A sum of squares for two coupled anharmonic coordinates

(a) A particle in two dimensions has H = −∇² + V with V = 4x⁴ + xy + 4y² (ħ²/2m = 1). E₀ is its lowest energy. Enclose E₀ between a sum of squares and a Gaussian.
(b) As in (a), with V = 4x⁴ + 2xy + 4y².
(c) As in (a), with V = 4x⁴ + 9xy + 4y².

Bounds are rounded outwards (lower ones down, upper ones up). Gaps and percentages come from the rounded numbers as printed.

(a) For any real vector field W, H = ΣAᵢ†Aᵢ + U with Aᵢ = ∂ᵢ + Wᵢ and U = V + div W − |W|². So E₀ ≥ min U.

W = (5x/3, 5y/3) has div W = 10/3 and |W|² = 25x²/9 + 25y²/9, so
  U = 4x⁴ − 25x²/9 + xy + 11y²/9 + 10/3
    = 4(x² − 7/18)² + (1/3)(x + 3y/2)² + 17y²/36 + 221/81
and E₀ ≥ 221/81 > 2.728.

W = (3x/2, 7y/4) has div W = 13/4 and |W|² = 9x²/4 + 49y²/16, so
  U = 4x⁴ − 9x²/4 + xy + 15y²/16 + 13/4
    = 4(x² − 11/32)² + (1/2)(x + y)² + 7y²/16 + 711/256
and E₀ ≥ 711/256 > 2.777.

W = (31x/20 + 3y/20, 3x/20 + 39y/20) has div W = 7/2 and |W|² = 97x²/40 + 21xy/20 + 153y²/40, so
  U = 4x⁴ − 97x²/40 − xy/20 + 7y²/40 + 7/2
    = 4(x² − 243/800)² + (1/200)(x − 5y)² + y²/20 + 500951/160000
and E₀ ≥ 500951/160000 > 3.130.

Upper bound. Let ψ² be Gaussian with covariance C = [[α, κ], [κ, β]] and mean 0, so that its kinetic energy is tr C⁻¹/4. Here ⟨V⟩ = 12α² + κ + 4β. With α = 1/4, β = 1/4 and κ = −1/50, E₀ ≤ (625/621 + 625/621) + (3/4 − 1/50 + 1) < 3.743.

So 3.130 ≤ E₀ ≤ 3.743, a gap of 17% of the zero-point energy (3.68). Numerically (uncertified) E₀ ≈ 3.6764. On the same scale the lower bounds 2.728, 2.777 and 3.130 miss it by 26%, 24% and 15%, and the upper by 1.8%.

(b) W = (3x/2, 3y/2) has div W = 3 and |W|² = 9x²/4 + 9y²/4, so
  U = 4x⁴ − 9x²/4 + 2xy + 7y²/4 + 3
    = 4(x² − 3/8)² + (3/4)(x + 4y/3)² + 5y²/12 + 39/16
and E₀ ≥ 39/16 > 2.437.

W = (39x/25 + 7y/25, 7x/25 + 49y/25) has div W = 88/25 and |W|² = 314x²/125 + 1232xy/625 + 98y²/25, so
  U = 4x⁴ − 314x²/125 + 18xy/625 + 2y²/25 + 88/25
    = 4(x² − 81/250)² + (2/25)(x + 9y/50)² + 2419y²/31250 + 48439/15625
and E₀ ≥ 48439/15625 > 3.100.

Upper bound. Here ⟨V⟩ = 12α² + 2κ + 4β. With α = 1/4, β = 1/4 and κ = −1/40, E₀ ≤ (100/99 + 100/99) + (3/4 − 1/20 + 1) = 3683/990 < 3.721.

So 3.100 ≤ E₀ ≤ 3.721, a gap of 17% of the zero-point energy (3.66). Numerically (uncertified) E₀ ≈ 3.6556. On the same scale the lower bounds 2.437 and 3.100 miss it by 33% and 15%, and the upper by 1.8%.

(c) W = (x/2, y/2) has div W = 1 and |W|² = x²/4 + y²/4, so
  U = 4x⁴ − x²/4 + 9xy + 15y²/4 + 1
    = 4(x² − 23/32)² + (11/2)(x + 9y/11)² + 3y²/44 − 273/256
and E₀ ≥ −273/256 > −1.07.

W = (2x + 5y/4, 5x/4 + 3y/2) has div W = 7/2 and |W|² = 89x²/16 + 35xy/4 + 61y²/16, so
  U = 4x⁴ − 89x²/16 + xy/4 + 3y²/16 + 7/2
    = 4(x² − 93/128)² + (1/4)(x + y/2)² + y²/8 + 5687/4096
and E₀ ≥ 5687/4096 > 1.38.

Upper bound. Here ⟨V⟩ = 12α² + 9κ + 4β. With α = 3/10, β = 2/5 and κ = −1/5, E₀ ≤ (5/4 + 15/16) + (27/25 − 9/5 + 8/5) = 1227/400 < 3.07.

So 1.38 ≤ E₀ ≤ 3.07, a gap of 38% of the zero-point energy (4.50). Numerically (uncertified) E₀ ≈ 2.903. On the same scale the lower bounds −1.07 and 1.38 miss it by 88% and 34%, and the upper by 3.7%.